The hyperfine ground state of a vacancy with 21 nuclei

A spin 1, S₁, has H = Σ A S₁·I (model values, MHz) with 6 × ¹¹B (I = 3/2, A = 40), 6 × ¹¹B (I = 3/2, A = 24), 3 × ¹⁴N (I = 1, A = 15) and 6 × ¹⁴N (I = 1, A = 5). Bound the lowest energy E₀.

Bounds are rounded outwards (lower ones down, upper ones up), term by term in the sums for δ. Errors come from the printed bounds.

E₀ is at least the sum of the minima of H's parts, and for spins a ≤ b a dot product lies between −a(b+1) and ab. Nucleus by nucleus, E₀ ≥ −6×40×1×(3/2 + 1) − 6×24×1×(3/2 + 1) − 3×15×1×(1 + 1) − 6×5×1×(1 + 1) = −1110.

Call the groups' total spins S₂ to S₅. A star of bonds has no sign problem, so by Perron–Frobenius the ground state has each at its largest size, K = 6×3/2 = 9 for S₂, 6×3/2 = 9 for S₃, 3×1 = 3 for S₄ and 6×1 = 6 for S₅. Lieb–Mattis gives its total spin, S = |9 + 9 + 3 + 6 − 1| = 26. The collinear state gives E₀ ≤ −1×(40×9 + 24×9 + 15×3 + 5×6) = −651, and group by group E₀ ≥ −40×1×(9 + 1) − 24×1×(9 + 1) − 15×1×(3 + 1) − 5×1×(6 + 1) = −735.

Slice the couplings into nested layers, each with one coupling to a sum of spins S(…):
  16 S₁·S₂ ≥ −16×1×(9 + 1) = −160
  9 S₁·S(2,3) ≥ −9×1×(18 + 1) = −171
  10 S₁·S(2,3,4) ≥ −10×1×(21 + 1) = −220
  5 S₁·S(2,3,4,5) ≥ −5×1×(27 + 1) = −140
So E₀ ≥ −691.

Split S₁ into 2 spins 1/2, and minimize each alone. For spin 1/2 and A > 0 the ground state has every group up and the central spin down, mixed with single flip-flops. Its energy is −ΣAK/2 − δ, where the secular equation reads δ = Σ A²K/(2ΣAK + 2δ − A). Here 2ΣAK = 1302 and A²K = 40²×9 = 14400, 24²×9 = 5184, 15²×3 = 675, 5²×6 = 150. The right side falls with δ, so upper and lower bounds alternate, starting from half the largest A:
  δ ≤ 20 gives δ ≥ 14400/1302 + 5184/1318 + 675/1327 + 150/1337 ≥ 11.05 + 3.93 + 0.5 + 0.11 = 15.59
  δ ≥ 15.59 gives δ ≤ 14400/1293.18 + 5184/1309.18 + 675/1318.18 + 150/1328.18 ≤ 11.14 + 3.96 + 0.52 + 0.12 = 15.74
So E₀ ≥ −2×(1302/4 + 15.74) = −682.48.

From above, couple spins of sizes a and b to c (a ⊗ b → c), step by step. In a coupled state Sᵢ acts as gᵢS(X) (projection theorem), with g = 1 at first. Joining X to Y adds the energy G times the product S(X)·S(Y), where G = Σ A gᵢgⱼ over the bonds between them:
  Align S(2,3,4) to 21: g = 1/7 for spin 3 and 3/7 for spin 9.
  S₁ with S(2,3,4), 1 ⊗ 21 → 20: product (420 − 2 − 462)/2 = −22, G = 40×(3/7) + 24×(3/7) + 15×(1/7) = 207/7, energy −4554/7; g scales by (2 − 22)/420 = −1/21 and 22/21.
  S(1,2,3,4) with S₅, 20 ⊗ 6 → 26: product (702 − 420 − 42)/2 = 120, G = 5×(−1/21) = −5/21, energy −200/7.
So E₀ ≤ −4554/7 − 200/7 = −4754/7, with S = 26.

Diagonalizing 15 states certifies −682.35 ≤ E₀ ≤ −682.34 MHz. Measured from the upper end, and relative to the 31.34 that it gains below the collinear state, the errors are 1365% for nuclei, 168% for groups, 28% for layers, 0.45% for δ and 10% for the coupled state. At total Sᶻ = 26, ⟨Sᶻ⟩ ≈ −0.952 for S₁, 8.966 for S₂, 8.988 for S₃, 2.998 for S₄ and 6.000 for S₅.